Which operators carry a lower bound: 8 electrons in 6 orbitals of the molecule O=CC[SiH]=O

The molecule C₂H₄O₂Si (SMILES O=CC[SiH]=O, with its heavy atoms numbered from the left). Bond lengths in Å: O1–C2 1.20; Si–O5 1.50. We keep 8 electrons in 6 localized RHF/6-31G orbitals, and freeze the other 38. Filled in the mean field: 1 = sp(O1), 2 = π(O1–C2), 3 = p(O5), 4 = π(Si–O5). Empty: 5 = π*(Si–O5), 6 = π*(O1–C2).

Let a_p and b_p remove an up and a down electron from orbital p, and E_pq = a_p†a_q + b_p†b_q. Then H = Σ h_pq E_pq + ½ Σ (pq|rs) (E_pq E_rs − δ_qr E_ps) is defined by these rounded integrals, with h_pq = h_qp and (pq|rs) = (qp|rs) = (rs|pq). Any others are set to zero. That can drop small repulsion integrals, apart from their mean field, which we add to h. With that and the rounding, this H is only a model of the active space. Energies are in millihartree.
h11 = −3299, h22 = −2751, h33 = −2780, h44 = −2671, h55 = −1937, h66 = −2184, h12 = 12, h13 = −1, h14 = −3, h15 = −9, h16 = 14, h23 = 7, h24 = 21, h25 = 34, h26 = −397, h36 = 2, h45 = 414, h46 = 2, h56 = 42
(11|11) = 881, (11|22) = 583, (11|33) = 115, (11|44) = 120, (11|55) = 141, (11|66) = 484, (22|22) = 571, (22|33) = 131, (22|44) = 136, (22|55) = 162, (22|66) = 521, (33|33) = 692, (33|44) = 571, (33|55) = 377, (33|66) = 144, (44|44) = 578, (44|55) = 396, (44|66) = 149, (55|55) = 381, (55|66) = 176, (66|66) = 555
(12|12) = 68, (16|16) = 51, (25|25) = 2, (26|26) = 160, (34|34) = 29, (35|35) = 10, (45|45) = 115
(11|15) = 9, (11|23) = −5, (11|24) = −8, (11|25) = −23, (11|26) = 208, (11|36) = −8, (11|45) = 13, (11|46) = −9, (11|56) = −10, (22|15) = 4, (22|23) = −2, (22|24) = −6, (22|25) = −22, (22|26) = 96, (22|36) = −8, (22|45) = 15, (22|46) = −8, (22|56) = −3, (33|12) = −3, (33|14) = 2, (33|15) = −2, (33|16) = −3, (33|24) = −3, (33|25) = 8, (33|26) = −15, (33|36) = 10, (33|45) = −166, (33|46) = 9, (44|12) = −3, (44|14) = 2, (44|15) = −2, (44|16) = −4, (44|24) = −2, (44|25) = 9, (44|26) = −15, (44|36) = 8, (44|45) = −152, (44|46) = 9, (55|12) = −4, (55|16) = −5, (55|25) = 9, (55|26) = −17, (55|36) = 4, (55|45) = −24, (55|46) = 5, (66|15) = 3, (66|24) = −3, (66|25) = −20, (66|26) = −3, (66|36) = −8, (66|45) = 16, (66|46) = −7, (66|56) = 4
(12|14) = −2, (12|15) = −3, (12|16) = 56, (14|16) = −2, (15|16) = −3, (15|26) = 3, (23|26) = −4, (24|26) = −4, (24|45) = 3, (25|26) = −5, (26|46) = −2, (26|56) = −10, (34|35) = −14, (36|45) = −4, (45|46) = −3, (45|56) = 2

E₀ is the lowest energy of this finite-basis H for 8 electrons with total spin 0. ⟨H⟩ is linear in the moments γ_pq = ⟨E_pq⟩ and Γ(pq|rs) = ⟨E_pq E_rs⟩ − δ_qr γ_ps, the spin-free one- and two-electron reduced density matrices (RDMs). As H is real, we can take the state to be real, with γ_pq = γ_qp and Γ(pq|rs) = Γ(rs|pq) = Γ(qp|sr). Minimizing ⟨H⟩ over all values of the moments that meet a chosen set of necessary conditions is a semidefinite program, and gives a lower bound (the variational 2-RDM method, or bootstrap).

Our operators are the excitations E_pq, the triplet excitations M_pq = √6 b_p†a_q, the singlet pairs S_pq = b_q a_p + b_p a_q, the triplet pairs T_pq = √6 a_q a_p, the hole pairs S† and T†, and c_p = √2 a_p and c†. The square roots only clear fractions. Averaging a state over all directions of its spin leaves γ and Γ unchanged, so we always do so, for trial states too. Then γ and Γ determine the averages of our operators' products. Normal ordering gives
⟨E_pq†E_rs⟩ = δ_pr γ_qs + Γ(qp|rs)
⟨M_pq†M_rs⟩ = 3δ_pr γ_qs − Γ(qp|rs) − 2Γ(qs|rp)
⟨T_pq†T_rs⟩ = Γ(pr|qs) − Γ(ps|qr)
For holes, add 2δ_pq w_rs + 2δ_rs w_pq − δ_ps w_rq − δ_rq w_ps to each Γ(pq|rs), where w = δ − γ.

The N-representability conditions that we impose are:
- Sum rules, two for the number of electrons and one for the total spin: R = Σ γ_pp − 8, R_pq = Σ_r Γ(pq|rr) − 7γ_pq and V_pq = Σ_r Γ(pr|rq) + 2γ_pq are zero.
- Box bounds: 0 ≤ γ_pp ≤ 2, 0 ≤ Γ(pp|qq) ≤ 4, and any other γ is within ±1 and Γ within ±2.
- ⟨A†A⟩ ≥ 0 for each single operator A above.
- The square O†O has ⟨O†O⟩ ≥ 0 for every real combination O of the operators in a chosen basis, so that their moment matrix ⟨A†B⟩ is positive semidefinite. It has a block for each type of operator, and the constant 1 counts as type E. Complete blocks give the P (S, T), Q (S†, T†) and G (E, M) conditions.

This H is small enough to diagonalize, so we do that first. To make a trial state, we take the main kets of the exact lowest state, and optimize and round their amplitudes. This trial state, which we don't normalize, gives an upper bound. In its kets, pq creates the singlet pair a_p†b_q† + a_q†b_p†, and pp creates a_p†b_p†.
ψ = 200|11 22 33 44⟩ − 37|11 33 44 66⟩ − 35|11 22 33 55⟩ + 11|11 22 33 45⟩ − 6|11 26 33 44⟩ + 6|11 33 55 66⟩ − 5|22 33 44 66⟩ − 2|11 22 44 55⟩ + 2|11 33 44 56⟩ − 2|11 33 45 66⟩ + |11 22 33 56⟩ + |11 22 36 45⟩ + |11 26 33 55⟩
Its energy is U ≈ −13901.157, and its correlation energy, counted from its first ket, is 51. The orbitals hold 2.00, 1.93, 2.00, 1.94, 0.07 and 0.07 electrons, each rounded separately. By the gap we mean U minus the lower bound, and by a gain or loss a rise or fall of the lower bound. We also use E₀ to judge our progress and decide when to stop.

We start with all 157 operators in the basis. The bound is then −13901.426, and the gap is 0.269. Adding the T1 and T2 conditions as well, ⟨O†O + OO†⟩ ≥ 0 for every cubic O, would leave 0.214. The question is which of our operators the bound needs, if we let the gap grow to a limit of about 4.4. Choices are made before rounding, and ties or very near ties are broken arbitrarily. Gains, losses and computed bounds follow from the rounded gaps, so a very small gain or loss shows as zero. Moments, matrix entries, weights and other diagnostics are each rounded from unrounded values, so they can disagree in the last digits, or show as zero when small. Numbers are computed in floating point unless they are called proved. Proved bounds are rounded outwards, and the windows between them come from the printed numbers, as do percentages. By the minimizer we mean the optimal moments, taken near their analytic centre if they aren't unique.

Leaving aside the smallest blocks:
block | operators | gap without it | gap with no other block
E | 37 | 0.792 | 47.7
M | 36 | 0.321 | 1453
S | 21 | 0.307 | 3568
S† | 21 | 3.22 | 2369
T | 15 | 0.269 | 6563
T† | 15 | 0.335 | 5779

The dual solution is a certificate: it writes ⟨H⟩ as the bound plus nonnegative terms, such as weighted squares. A term's slack is its value in ψ, so the slacks add up to the gap and show where the bound, or ψ, falls short. In a tight certificate, an operator's square can therefore have a large weight only if the operator nearly annihilates ψ. A certificate's split into squares isn't unique, so squares that we quote in different places can come from different splits.

These are some of the certificate's main squares:
weight | operator | slack
186 | E22 + 0.99 E66 + 0.97 E11 − 3.62 + … | 0.042
181 | E26 − 0.45 E12 + 0.19 E62 − 0.07 E66 + … | 0.043
131 | E45 + 0.23 E55 + 0.18 E54 − 0.34 + … | 0.023
71 | S44† − 0.68 S45† + 0.14 S55† + 0.03 S46† + … | 0.012
70 | S22† + 0.59 S16† + 0.54 S26† + 0.17 S66† + … | 0.012
24 | M26 + 0.34 M66 − 0.17 M62 + 0.12 M12 + … | 0.010
The sum E22 + E66 counts the electrons in π(O1–C2) and π*(O1–C2) together, and that number fluctuates much less than its parts: its variance is 0.0027 in ψ, against 0.13 for E22 alone.
To see why E26 and E62 go together, note that E26|11 33 44 66⟩ = E62|11 22 33 44⟩. These kets have amplitudes −37 and 200 in ψ, so they cancel in E26 + 0.18 E62. Its square averages to 0.0038 in ψ, against 0.069 for E26 alone.
Note that E45|11 22 33 55⟩ = E54|11 22 33 44⟩. These kets have amplitudes −35 and 200 in ψ, so they cancel in E45 + 0.17 E54. Its square averages to 0.012 in ψ, against 0.071 for E45 alone.

Losses from leaving out sum rules instead: the R_pp → 0.000; the other R_pq → 0.000; the spin rules → 0.005; all but R → 0.117.

We first remove the whole of blocks S, T, c and c†, which leaves a gap of 0.307. We then try removing each operator in turn, and drop E13, E14, E23, E31, E32, E33, E34, E35, E41, E43, E53, M11, M13, M14, M15, M23, M31, M32, M33, M41, M42, M63, S13†, T14†, T23† and T26†, which add little. That leaves a gap of 0.327. From here we remove one operator at a time. Removing an operator is like adding an infinite ε to its diagonal entry in the moment matrix. As ε grows, the bound falls at the rate Z, the operator's diagonal entry in the certificate's Gram matrix. But Z shrinks as other operators take over, at first over the range r = −Z/(dZ/dε). So Zr is a rough guide to the loss. It is usually too low, and far too low if the others can't take over fully. One extra solve gives Z and r for every operator, from the interior-point solver's Hessian on the central path at a barrier weight of gap/200. The first time, we try every removal by solving again. After that we try the four with the least Zr, five at random, and those that lost least when last tried. We take the one that loses least, and the tables show it with a random sample of the others that we tried.

Next we remove these, with the gap after each: M43 → 0.329; M34 → 0.330; M24 → 0.333; M51 → 0.337; M66 → 0.340; M44 → 0.344; M46 → 0.347; E21 → 0.352; E12 → 0.353.

With 74 operators left, the gap is 0.353. We try 15 removals, and show 8.
operator | Z | r | Zr | loss
M12 | 51 | 0.00049 | 0.025 | 0.024
M61 | 0.043 | 0.86 | 0.037 | 0.044
M65 | 0.038 | 0.12 | 0.005 | 0.009
S23† | 5.7 | 0.00049 | 0.003 | 20.02
S36† | 5.0 | 0.00060 | 0.003 | 16.02
T16† | 73 | 0.00050 | 0.037 | 0.050
T24† | 0.11 | 0.043 | 0.005 | 0.011
T36† | 5.4 | 0.00060 | 0.003 | 0.017
We remove M65, which moves an electron from π*(Si–O5) to π*(O1–C2) and flips its spin.
The new minimizer has Γ(33|66) = 0.1403 (0.1378 in ψ). For A = M36, B = M56 and C = M65,
⟨A†A⟩ = 3γ66 − 2Γ(33|66) − Γ(36|63) = 0.00036
⟨A†B⟩ = −2Γ(35|66) − Γ(36|65) = −0.0071, ⟨B†B⟩ = 3γ66 − 2Γ(55|66) − Γ(56|65) = 0.19
⟨A†C⟩ = −3Γ(36|56) = 0.0058, ⟨B†C⟩ = −3Γ(56|56) = 0.027, ⟨C†C⟩ = 3γ55 − 2Γ(55|66) − Γ(56|65) = 0.18
So O = A + 0.04B − 0.04C has ⟨O†O⟩ = −0.00017, against 0.00062 in ψ.

Next we remove these, with the gap after each: M53 → 0.370; M35 → 0.372.

With 71 operators left, the gap is 0.372. We try 13 removals, and show 6.
operator | Z | r | Zr | loss
E51 | 0.0084 | 1.5 | 0.013 | 0.018
E52 | 0.033 | 1.2 | 0.040 | 0.072
M36 | 2.0 | 0.0014 | 0.003 | 0.078
S14† | 5.3 | 0.00070 | 0.004 | 8.12
T24† | 0.13 | 0.044 | 0.006 | 0.012
T46† | 0.19 | 0.14 | 0.027 | 0.067
We remove T24†, which puts a triplet pair into π(O1–C2) and π(Si–O5).
The new minimizer has Γ(14|62) = −0.08 (0.00 in ψ; coefficient 0 in ⟨H⟩) and Γ(12|64) = 0.07 (0.00 in ψ; coefficient 0 in ⟨H⟩). For A = T16† and B = T24†,
⟨A†A⟩ = 6 − 3γ11 − 3γ66 + Γ(11|66) − Γ(16|61) = 0.00
⟨A†B⟩ = Γ(12|64) − Γ(14|62) = 0.15, ⟨B†B⟩ = 6 − 3γ22 − 3γ44 + Γ(22|44) − Γ(24|42) = 0.02
So O = A − B has ⟨O†O⟩ = −0.28, against 0.006 in ψ.

With 70 operators left, the gap is 0.384. We try 13 removals, and show 7.
operator | Z | r | Zr | loss
E55 | 13 | 0.00082 | 0.011 | 0.447
M36 | 1.8 | 0.0015 | 0.003 | 2.83
M52 | 0.0069 | 3.0 | 0.021 | 0.033
M64 | 0.0031 | 3.8 | 0.012 | 0.018
S35† | 52 | 0.0026 | 0.14 | 20.06
S36† | 7.5 | 0.00044 | 0.003 | 16.04
T36† | 6.4 | 0.00065 | 0.004 | 0.066
We remove M64, which moves an electron from π(Si–O5) to π*(O1–C2) and flips its spin.
The new minimizer has Γ(45|45) = −0.3379 (−0.3365 in ψ; coefficient 115 in ⟨H⟩, counting every term with this moment) and Γ(44|55) = 0.0072 (0.0067 in ψ). For A = M45, B = M54 and C = M64,
⟨A†A⟩ = 3γ55 − 2Γ(44|55) − Γ(45|54) = 0.17793
⟨A†B⟩ = −3Γ(45|45) = 1.01367, ⟨B†B⟩ = 3γ44 − 2Γ(44|55) − Γ(45|54) = 5.783
⟨A†C⟩ = −3Γ(45|46) = −0.051, ⟨B†C⟩ = −2Γ(44|56) − Γ(45|64) = 0.018, ⟨C†C⟩ = 3γ44 − 2Γ(44|66) − Γ(46|64) = 5.61
So O = A − 0.175B + 0.01C has ⟨O†O⟩ = −0.00027, against 0.00030 in ψ.

Next we remove E51, which leaves a gap of 0.421.

With 68 operators left, the gap is 0.421. We try 12 removals, and show 6.
operator | Z | r | Zr | loss
E36 | 16 | 0.00075 | 0.012 | 0.670
M21 | 0.84 | 0.023 | 0.019 | 0.020
M62 | 1.3 | 0.056 | 0.073 | 0.272
S14† | 5.6 | 0.00077 | 0.004 | 8.15
T36† | 6.4 | 0.00070 | 0.004 | 0.075
T46† | 0.20 | 0.15 | 0.030 | 0.084
We remove M21, which moves an electron from sp(O1) to π(O1–C2) and flips its spin.
The new minimizer has Γ(11|26) = −0.102 (−0.094 in ψ; coefficient 416 in ⟨H⟩). For A = M12, B = M36, C = M16 and D = M21,
⟨A†A⟩ = 3γ22 − 2Γ(11|22) − Γ(12|21) = 0.00350
⟨A†B⟩ = −Γ(12|63) − 2Γ(13|62) = 0.00042, ⟨B†B⟩ = 3γ66 − 2Γ(33|66) − Γ(36|63) = 0.0007
⟨A†C⟩ = 3γ26 − 2Γ(11|26) − Γ(12|61) = 0.00029, ⟨B†C⟩ = −2Γ(13|66) − Γ(16|63) = 0, ⟨C†C⟩ = 3γ66 − 2Γ(11|66) − Γ(16|61) = 0.0037
⟨A†D⟩ = −3Γ(12|12) = −0.0272, ⟨B†D⟩ = −Γ(12|36) − 2Γ(16|32) = 0, ⟨C†D⟩ = −3Γ(12|16) = 0.0048, ⟨D†D⟩ = 3γ11 − 2Γ(11|22) − Γ(12|21) = 0.207
So O = A − 0.4B − 0.2C + 0.14D has ⟨O†O⟩ = −0.00052, against 0.00015 in ψ.

Next we remove M12, which leaves a gap of 0.441.

With 66 operators left, the gap is 0.441. We try 11 removals, and show 7.
operator | Z | r | Zr | loss
E42 | 0.21 | 0.067 | 0.014 | 0.025
E61 | 0.11 | 0.54 | 0.059 | 0.076
E63 | 0.019 | 1.5 | 0.029 | 0.036
E64 | 0.014 | 1.5 | 0.021 | 0.038
M36 | 2.0 | 0.0016 | 0.003 | 2.87
S14† | 6.5 | 0.00066 | 0.004 | 8.16
T34† | 140 | 0.0027 | 0.38 | 8.10
We remove E42, which moves an electron from π(O1–C2) to π(Si–O5).
The new minimizer has Γ(24|36) = −0.088 (0.00 in ψ; coefficient 0 in ⟨H⟩), γ22 = 1.93, γ66 = 0.07, Γ(24|42) = −1.87 and Γ(36|63) = −0.07. For O = E36 + 0.7 E42,
⟨O†O⟩ = [γ66 + Γ(36|63)] + 0.49[γ22 + Γ(24|42)] + 1.4Γ(24|36) = 0.000 + 0.029 − 0.123 = −0.094, against 0.031 in ψ.

Next we remove these, with the gap after each: E63 → 0.500; E64 → 0.539; T15† → 0.582.

With 62 operators left, the gap is 0.582. We try 13 removals, and show 9.
operator | Z | r | Zr | loss
M36 | 2.3 | 0.0019 | 0.004 | 4.03
M52 | 0.0069 | 3.5 | 0.024 | 0.042
S12† | 131 | 0.0020 | 0.26 | 22.00
S14† | 10 | 0.00079 | 0.008 | 8.75
S24† | 0.56 | 0.038 | 0.021 | 36.2
S25† | 1.1 | 0.068 | 0.075 | 36.1
T16† | 109 | 0.0052 | 0.57 | 0.269
T35† | 50 | 0.0024 | 0.12 | 0.198
T36† | 6.7 | 0.0011 | 0.007 | 0.053
We remove M52, which moves an electron from π(O1–C2) to π*(Si–O5) and flips its spin.
The new minimizer has Γ(26|26) = −0.3582 (−0.3560 in ψ; coefficient 160 in ⟨H⟩) and γ56 = −0.0085 (−0.0051 in ψ; coefficient 84 in ⟨H⟩). For A = M26, B = M62, C = M25 and D = M52,
⟨A†A⟩ = 3γ66 − 2Γ(22|66) − Γ(26|62) = 0.20008
⟨A†B⟩ = −3Γ(26|26) = 1.0746, ⟨B†B⟩ = 3γ22 − 2Γ(22|66) − Γ(26|62) = 5.781
⟨A†C⟩ = 3γ56 − 2Γ(22|56) − Γ(25|62) = −0.0160, ⟨B†C⟩ = −3Γ(25|26) = −0.068, ⟨C†C⟩ = 3γ55 − 2Γ(22|55) − Γ(25|52) = 0.038
⟨A†D⟩ = −3Γ(25|26) = −0.068, ⟨B†D⟩ = −2Γ(22|56) − Γ(25|62) = 0.01, ⟨C†D⟩ = −3Γ(25|25) = 0.02, ⟨D†D⟩ = 3γ22 − 2Γ(22|55) − Γ(25|52) = 5.63
So O = A − 0.18B + 0.1C + 0.012D has ⟨O†O⟩ = −0.00066, against 0.00019 in ψ.

Next we remove T36†, which leaves a gap of 0.675.

With 60 operators left, the gap is 0.675. We try 12 removals, and show 7.
operator | Z | r | Zr | loss
E16 | 144 | 0.0011 | 0.16 | 3.56
E26 | 175 | 0.0081 | 1.4 | 12.78
M16 | 100 | 0.0035 | 0.35 | 2.56
M56 | 0.21 | 0.19 | 0.040 | 0.091
S14† | 11 | 0.00079 | 0.009 | 8.69
T13† | 12 | 0.00075 | 0.009 | 28.05
T46† | 0.38 | 0.13 | 0.049 | 0.082
We remove T46†, which puts a triplet pair into π(Si–O5) and π*(O1–C2).
The new minimizer has γ35 = −0.025 (0.000 in ψ; coefficient 0 in ⟨H⟩). For A = T45†, B = T34† and C = T46†,
⟨A†A⟩ = 6 − 3γ44 − 3γ55 + Γ(44|55) − Γ(45|54) = 0.0006
⟨A†B⟩ = 3γ35 + Γ(34|45) − Γ(35|44) = 0.0004, ⟨B†B⟩ = 6 − 3γ33 − 3γ44 + Γ(33|44) − Γ(34|43) = 0.0005
⟨A†C⟩ = −3γ56 + Γ(44|56) − Γ(45|64) = 0.017, ⟨B†C⟩ = 3γ36 + Γ(34|46) − Γ(36|44) = 0.015, ⟨C†C⟩ = 6 − 3γ44 − 3γ66 + Γ(44|66) − Γ(46|64) = 0.16
So O = A + 0.9B − 0.2C has ⟨O†O⟩ = −0.0041, against 0.0053 in ψ.

Next we remove T45†, which leaves a gap of 0.803.

With 58 operators left, the gap is 0.803. We try 11 removals, and show 7.
operator | Z | r | Zr | loss
E61 | 0.11 | 0.68 | 0.075 | 0.107
M36 | 2.9 | 0.0031 | 0.009 | 6.04
M45 | 67 | 0.020 | 1.3 | 0.930
S14† | 12 | 0.00081 | 0.010 | 11.86
T12† | 37 | 0.0038 | 0.14 | 20.23
T13† | 8.5 | 0.0011 | 0.009 | 28.05
T25† | 0.13 | 0.26 | 0.034 | 0.075
We remove T25†, which puts a triplet pair into π(O1–C2) and π*(Si–O5).
The new minimizer has γ66 = 0.0702 (0.0689 in ψ) and Γ(12|65) = −0.011 (0.000 in ψ; coefficient 0 in ⟨H⟩). For A = T16† and B = T25†,
⟨A†A⟩ = 6 − 3γ11 − 3γ66 + Γ(11|66) − Γ(16|61) = 0.0003
⟨A†B⟩ = Γ(12|65) − Γ(15|62) = −0.021, ⟨B†B⟩ = 6 − 3γ22 − 3γ55 + Γ(22|55) − Γ(25|52) = 0.17
So O = A + 0.1B has ⟨O†O⟩ = −0.0022, against 0.0020 in ψ.

With 57 operators left, the gap is 0.878. We try 12 removals, and show 6.
operator | Z | r | Zr | loss
M56 | 0.13 | 0.18 | 0.023 | 0.063
S26† | 54 | 0.0014 | 0.076 | 228.2
S36† | 4.6 | 0.0018 | 0.008 | 18.02
S55† | 1.4 | 0.68 | 1.0 | 20.93
S66† | 2.8 | 0.14 | 0.39 | 2.33
T13† | 8.8 | 0.0011 | 0.010 | 28.04
We remove M56, which moves an electron from π*(O1–C2) to π*(Si–O5) and flips its spin.
The new minimizer has Γ(35|66) = 0.019 (0.000 in ψ; coefficient 0 in ⟨H⟩). For A = M36 and B = M56,
⟨A†A⟩ = 3γ66 − 2Γ(33|66) − Γ(36|63) = 0.001
⟨A†B⟩ = −2Γ(35|66) − Γ(36|65) = −0.038, ⟨B†B⟩ = 3γ66 − 2Γ(55|66) − Γ(56|65) = 0.16
So O = A + 0.2B has ⟨O†O⟩ = −0.0078, against 0.0080 in ψ.

With 56 operators left, the gap is 0.941. We try 15 removals, and show 9.
operator | Z | r | Zr | loss
E15 | 26 | 0.0031 | 0.081 | 40.4
E44 | 19 | 0.0031 | 0.059 | 4.28
E56 | 2.2 | 0.11 | 0.24 | 1.345
M55 | 1.5 | 0.014 | 0.021 | 0.081
M61 | 0.072 | 2.0 | 0.14 | 0.107
S14† | 16 | 0.00069 | 0.011 | 11.81
S25† | 1.6 | 0.079 | 0.13 | 36.2
S26† | 57 | 0.0017 | 0.10 | 228.3
S36† | 5.0 | 0.0022 | 0.011 | 18.11
We remove M55, which flips the spin in π*(Si–O5).
The new minimizer has Γ(25|56) = −0.023 (0.001 in ψ; coefficient 0 in ⟨H⟩), γ22 = 1.93, γ55 = 0.068, γ66 = 0.070, Γ(22|66) = 0.005, Γ(26|26) = −0.358, Γ(26|55) = −0.001, Γ(26|62) = 0.001 and Γ(55|55) = 0.059. For O = M26 − 0.7 M55 − 0.2 M62,
⟨O†O⟩ = [3γ66 − 2Γ(22|66) − Γ(26|62)] + 0.49[3γ55 − 3Γ(55|55)] + 0.04[3γ22 − 2Γ(22|66) − Γ(26|62)] + 1.12[2Γ(25|56) + Γ(26|55)] + 1.2Γ(26|26) = 0.199 + 0.013 + 0.231 − 0.053 − 0.430 = −0.040, against 0.011 in ψ.

With 55 operators left, the gap is 1.022. We try 12 removals, and show 6.
operator | Z | r | Zr | loss
E61 | 0.11 | 0.60 | 0.066 | 0.101
M36 | 2.5 | 0.0037 | 0.009 | 6.05
M61 | 0.069 | 1.9 | 0.13 | 0.099
S16† | 132 | 0.0011 | 0.15 | 12.64
S55† | 1.4 | 0.74 | 1.0 | 21.77
T56† | 0.014 | 5.7 | 0.080 | 0.157
We remove M61, which moves an electron from sp(O1) to π*(O1–C2) and flips its spin. That makes S66† matter more: its loss rises from 2.51 to 4.91.
The new minimizer has Γ(11|66) = 0.1382 (0.1355 in ψ) and Γ(16|16) = −0.056 (−0.047 in ψ; coefficient 51 in ⟨H⟩). For A = M16 and B = M61,
⟨A†A⟩ = 3γ66 − 2Γ(11|66) − Γ(16|61) = 0.0034
⟨A†B⟩ = −3Γ(16|16) = 0.168, ⟨B†B⟩ = 3γ11 − 2Γ(11|66) − Γ(16|61) = 5.79
So O = A − 0.03B has ⟨O†O⟩ = −0.0015, against 0.00033 in ψ.

Next we remove E61, which leaves a gap of 1.208.

With 53 operators left, the gap is 1.208. We try 13 removals, and show 5.
operator | Z | r | Zr | loss
E22 | 267 | 0.0086 | 2.3 | 16.58
E52 | 0.058 | 1.5 | 0.087 | 0.174
M16 | 1.3 | 0.0056 | 0.007 | 3.60
S36† | 3.3 | 0.0039 | 0.013 | 18.09
T35† | 34 | 0.0057 | 0.19 | 0.388
We remove E52, which moves an electron from π(O1–C2) to π*(Si–O5).
The new minimizer has Γ(16|55) = 0.011 (0.000 in ψ; coefficient −10 in ⟨H⟩) and Γ(16|25) = 0.04 (0.00 in ψ; coefficient 0 in ⟨H⟩). For A = E16, B = E55 and C = E52,
⟨A†A⟩ = γ66 + Γ(16|61) = 0.00125
⟨A†B⟩ = Γ(16|55) = 0.0111, ⟨B†B⟩ = γ55 + Γ(55|55) = 0.128
⟨A†C⟩ = Γ(16|25) = 0.038, ⟨B†C⟩ = γ25 + Γ(25|55) = −0.02, ⟨C†C⟩ = γ22 + Γ(25|52) = 1.89
So O = A − 0.1B − 0.02C has ⟨O†O⟩ = −0.00053, against 0.0031 in ψ.

With 52 operators left, the gap is 1.382. We try 12 removals, and show 6.
operator | Z | r | Zr | loss
M25 | 0.41 | 0.093 | 0.038 | 0.182
M36 | 3.0 | 0.0041 | 0.012 | 6.04
M62 | 1.3 | 0.15 | 0.20 | 0.250
S26† | 68 | 0.0027 | 0.18 | 230.7
S34† | 161 | 0.0094 | 1.5 | 21.11
T35† | 35 | 0.0059 | 0.21 | 0.399
We remove M25, which moves an electron from π*(Si–O5) to π(O1–C2) and flips its spin.
The new minimizer has Γ(25|45) = −0.06 (0.00 in ψ; coefficient 0 in ⟨H⟩) and Γ(44|55) = 0.012 (0.007 in ψ). For A = M45, B = M25 and C = M54,
⟨A†A⟩ = 3γ55 − 2Γ(44|55) − Γ(45|54) = 0.182
⟨A†B⟩ = −2Γ(24|55) − Γ(25|54) = −0.011, ⟨B†B⟩ = 3γ55 − 2Γ(22|55) − Γ(25|52) = 0.07
⟨A†C⟩ = −3Γ(45|45) = 1.024, ⟨B†C⟩ = −3Γ(25|45) = 0.17, ⟨C†C⟩ = 3γ44 − 2Γ(44|55) − Γ(45|54) = 5.77
So O = A + 0.5B − 0.2C has ⟨O†O⟩ = −0.024, against 0.0056 in ψ.

Next we remove T56†, which leaves a gap of 1.823.

With 50 operators left, the gap is 1.823. We try 12 removals, and show 8.
operator | Z | r | Zr | loss
E25 | 7.1 | 0.10 | 0.71 | 122.2
M16 | 1.6 | 0.0068 | 0.011 | 3.60
M22 | 31 | 0.014 | 0.43 | 0.259
M36 | 2.4 | 0.0081 | 0.019 | 6.17
M62 | 1.6 | 0.25 | 0.40 | 0.416
S14† | 27 | 0.00070 | 0.019 | 11.67
S25† | 1.2 | 0.15 | 0.18 | 36.7
T16† | 45 | 0.011 | 0.50 | 0.459
We remove M22, which flips the spin in π(O1–C2). That makes M62 matter more: its loss rises from 0.416 to 1.05.
The new minimizer has Γ(22|26) = −0.074 (−0.057 in ψ; coefficient 192 in ⟨H⟩). For A = M22 and B = M26,
⟨A†A⟩ = 3γ22 − 3Γ(22|22) = 0
⟨A†B⟩ = 3γ26 − 3Γ(22|26) = 0.044, ⟨B†B⟩ = 3γ66 − 2Γ(22|66) − Γ(26|62) = 0.20
So O = A − 0.2B has ⟨O†O⟩ = −0.010, against 0.0003 in ψ.

Next we remove T35†, which leaves a gap of 2.412.

With 48 operators left, the gap is 2.412. We try 11 removals, and show 8.
operator | Z | r | Zr | loss
1 | 7432 | 0.0013 | 10 | 220.3
E11 | 298 | 0.016 | 4.8 | 847
M45 | 23 | 0.027 | 0.62 | 0.79
M62 | 2.5 | 0.56 | 1.4 | 1.13
S14† | 29 | 0.00083 | 0.024 | 11.65
S25† | 0.92 | 0.13 | 0.12 | 36.6
T16† | 51 | 0.013 | 0.66 | 0.63
T34† | 49 | 0.00049 | 0.024 | 8.00
We remove T16†, which puts a triplet pair into sp(O1) and π*(O1–C2). That makes the constant matter more: its loss rises from 220.3 to 342.

With 47 operators left, the gap is 3.04. We try 12 removals, and show 6.
operator | Z | r | Zr | loss
M16 | 1.6 | 0.012 | 0.019 | 3.59
M45 | 23 | 0.028 | 0.64 | 0.65
S14† | 23 | 0.0013 | 0.030 | 11.53
S15† | 8.2 | 0.0035 | 0.029 | 9.34
S45† | 56 | 0.033 | 1.8 | 67.3
T13† | 3.0 | 0.0068 | 0.020 | 28.0
We remove M45, which moves an electron from π*(Si–O5) to π(Si–O5) and flips its spin.

Next we remove M54, which leaves a gap of 3.70.

Every removal that we try now would take the gap past our limit, so we stop. A check of all the removals shows that the cheapest, of M62, would raise it to 4.70. We end with these 45 operators, for which the bound is −13904.86 and the gap is 3.70:
Block E: 1, E11, E15, E16, E22, E24, E25, E26, E36, E44, E45, E46, E54, E55, E56, E62, E65, E66
Block M: M16, M26, M36, M62
Block S†: all but S13†
Block T†: T12†, T13†, T34†

Losses don't add. Two operators that can stand in for each other lose more together than the sum, and two that need each other lose less. We try a random 40 of the 646 pairs that share an orbital or a block. These are the three that lose most relative to the sum, the two that lose least, and three more at random:
A | B | without A | without B | without both
E15 | E54 | 52.2 | 24.96 | 77.2
E15 | E55 | 52.2 | 16.29 | 76.2
E16 | E45 | 25.93 | 86.7 | 113.1
E22 | E66 | 556 | 543 | 644
E45 | E54 | 86.7 | 24.96 | 706
E54 | S44† | 24.96 | 78.1 | 313
S15† | S34† | 9.12 | 21.44 | 85.2
S23† | S24† | 36.1 | 36.6 | 61.0

The sum-of-squares certificate for the conditions that we chose, rounded to rational numbers and verified in exact arithmetic, proves E₀ ≥ −13904.86. These are some of its main squares:
weight | operator | slack
452 | E11 + 0.84 E66 + 0.83 E22 − 4.2 + … | 0.33
143 | E26 − 0.85 E66 − 0.71 E22 + 2.05 + … | 0.46
99 | S44† − 0.59 S45† + 0.15 S55† + 0.07 S33† + … | 0.03
96 | E45 + 0.8 E55 + 0.54 E44 − 1.09 + … | 0.43
74 | S26† + 0.58 S22† + 0.11 S46† − 0.07 S25† + … | 0.12
50 | M26 − 0.19 M62 + … | 0.03
The sum E11 + E22 + E66 counts the electrons in sp(O1), π(O1–C2) and π*(O1–C2) together, and that number fluctuates much less than its parts: its variance is 0.00033 in ψ, against 0.0023 for E11 alone.

With the trial state, we have proved −13904.86 ≤ E₀ ≤ −13901.15, a window of 3.71, or 7.3% of ψ's correlation energy. Our earlier diagonalization gave E₀ ≈ −13901.37, so the lower bound is off by 3.49 and the upper by 0.22.